Random springs in a harmonic square-kagome lattice: the zero-point energy

Atoms of mass 1 (A) and 2 (B) on the infinite square-kagome lattice (a square array of squares of A sites, whose facing sides form triangles with a shared tip B) have one displacement x each. An A site (2/3 of all) has 2 square bonds and 2 tip bonds, and a B site has 4 tip bonds. A bond costs ½K(x_i − x_j)², with K = 2 (square) and 1 (tip). Independently, with probability 1/5, each tip bond has its stiffness multiplied by 4.
Bound the quantum ground-state energy per atom, e, with ħ = 1.

Bounds and ranges, including those in percent, are rounded outwards (lower ends down, upper ends up). Gaps and other percentages come from the printed bounds.

Let ξ = 1 or 4 be the factor on a tip bond's stiffness, so that ξ_k = ⟨ξᵏ⟩ = 1.6, 4, 13.6, 52. With D the force-constant matrix in mass-weighted coordinates, e = ½ tr √D per atom. This is 0.99763 to 0.99767 if every ξ = 1, and 1.54966 to 1.54971 if every ξ = 4. It is jointly concave in the ξ's and, as a trace norm, jointly convex in their square roots. By Jensen's inequality, the uniform crystal with ξ = 1.6 gives e ≤ 1.1356, and that with ξ = 1.44 = ⟨√ξ⟩² gives e ≥ 1.1010. Raising one ξ lowers D^(−1/2), and with it the slope of e in any other, so e is also concave in the probability. Two pure domains thus give e ≥ 4/5 × 0.99763 + 1/5 × 1.54966 ≥ 1.1080.

At most μ₀ = 1 mode per atom can have ω > 0. The moments μ_k = tr Dᵏ per atom are sums over closed walks on the springs. Staying on one has the weight K(1/m_i + 1/m_j), and stepping to another at the same atom ±K/m. Using one tip bond j times brings a factor ξ_j:
μ₁ = 8/3 + 2ξ₁ = 88/15
μ₂ = 16 + (32/3)ξ₁ + 3ξ₂ + (7/3)ξ₁² = 51.04
μ₃ = 320/3 + 96ξ₁ + 24ξ₂ + 12ξ₁² + (9/2)ξ₃ + (21/2)ξ₁ξ₂ + ξ₁³ = 194806/375
μ₄ = 768 + (2560/3)ξ₁ + (704/3)ξ₂ + (512/3)ξ₁² + 48ξ₃ + (256/3)ξ₁ξ₂ − 16ξ₁³ + (27/4)ξ₄ + 21ξ₁ξ₃ + (145/12)ξ₂² + 11ξ₁²ξ₂ + ½ξ₁⁴ = 10799089/1875

Now 2e sums ω over the modes, and μ_k sums ω²ᵏ. By Hölder's inequality, e ≤ ½√(μ₀μ₁) ≤ 1.2111 and e ≥ ½√(μ₁³/μ₂) ≥ 0.9944. Polynomials that are nonnegative for ω ≥ 0 and have no odd power beyond ω, summed over the modes, do better:
(ω − 1.5)²(ω − 3.5)²(ω² + 10ω + 30.25) = ω⁶ − 34.25ω⁴ + 576.4375ω² − 1312.5ω + 833.765625 ≥ 0, so 2625e ≤ 833.765625μ₀ + 576.4375μ₁ − 34.25μ₂ + μ₃, or e ≤ 1.1379.
ω(ω − 3)⁴(ω³ + 12ω² + 52.2ω + 86.4) = ω⁸ − 37.8ω⁶ + 567ω⁴ − 5103ω² + 6998.4ω ≥ 0, so 13996.8e ≥ 5103μ₁ − 567μ₂ + 37.8μ₃ − μ₄, or e ≥ 1.0627.

Such polynomials with n double roots need the moments up to μ_2n, and the best roots are Gauss nodes. The moments are exact, from an expansion in the fluctuations of ξ with the listed number of terms.
n | μ_2n/μ_(2n−1) | terms | e ≥ | e ≤ | gap/upper bound | seconds from n − 1 to n
2 | 11.1 | 132 | 1.075 | 1.136 | 5.4% | 0.002
3 | 12.2 | 670 | 1.0985 | 1.1239 | 2.3% | 0.005
4 | 12.8 | 3242 | 1.1076 | 1.1206 | 1.2% | 0.01
5 | 13.3 | 15224 | 1.1114 | 1.1190 | 0.68% | 0.05
6 | 13.7 | 70348 | 1.1136 | 1.1183 | 0.42% | 0.3
8 | 14.2 | 1448317 | 1.11561 | 1.11773 | 0.19% | 6
In all, 1.11561 ≤ e ≤ 1.11773.

The random mixture lies 0.6% to 0.9% above two pure domains. At other probabilities, with n = 7:
probability | μ₁ | μ₂ | e ≥ | e ≤ | excess over domains
0.1 | 79/15 | 41.31 | 1.0555 | 1.0588 | 0.2% to 0.6%
0.25 | 37/6 | 56.0625 | 1.14408 | 1.14707 | 0.7% to 1.1%
0.5 | 23/3 | 82.75 | 1.28597 | 1.28840 | 0.9% to 1.2%
0.75 | 55/6 | 112.0625 | 1.42073 | 1.42262 | 0.6% to 0.8%
0.9 | 151/15 | 130.91 | 1.49826 | 1.49986 | 0.2% to 0.4%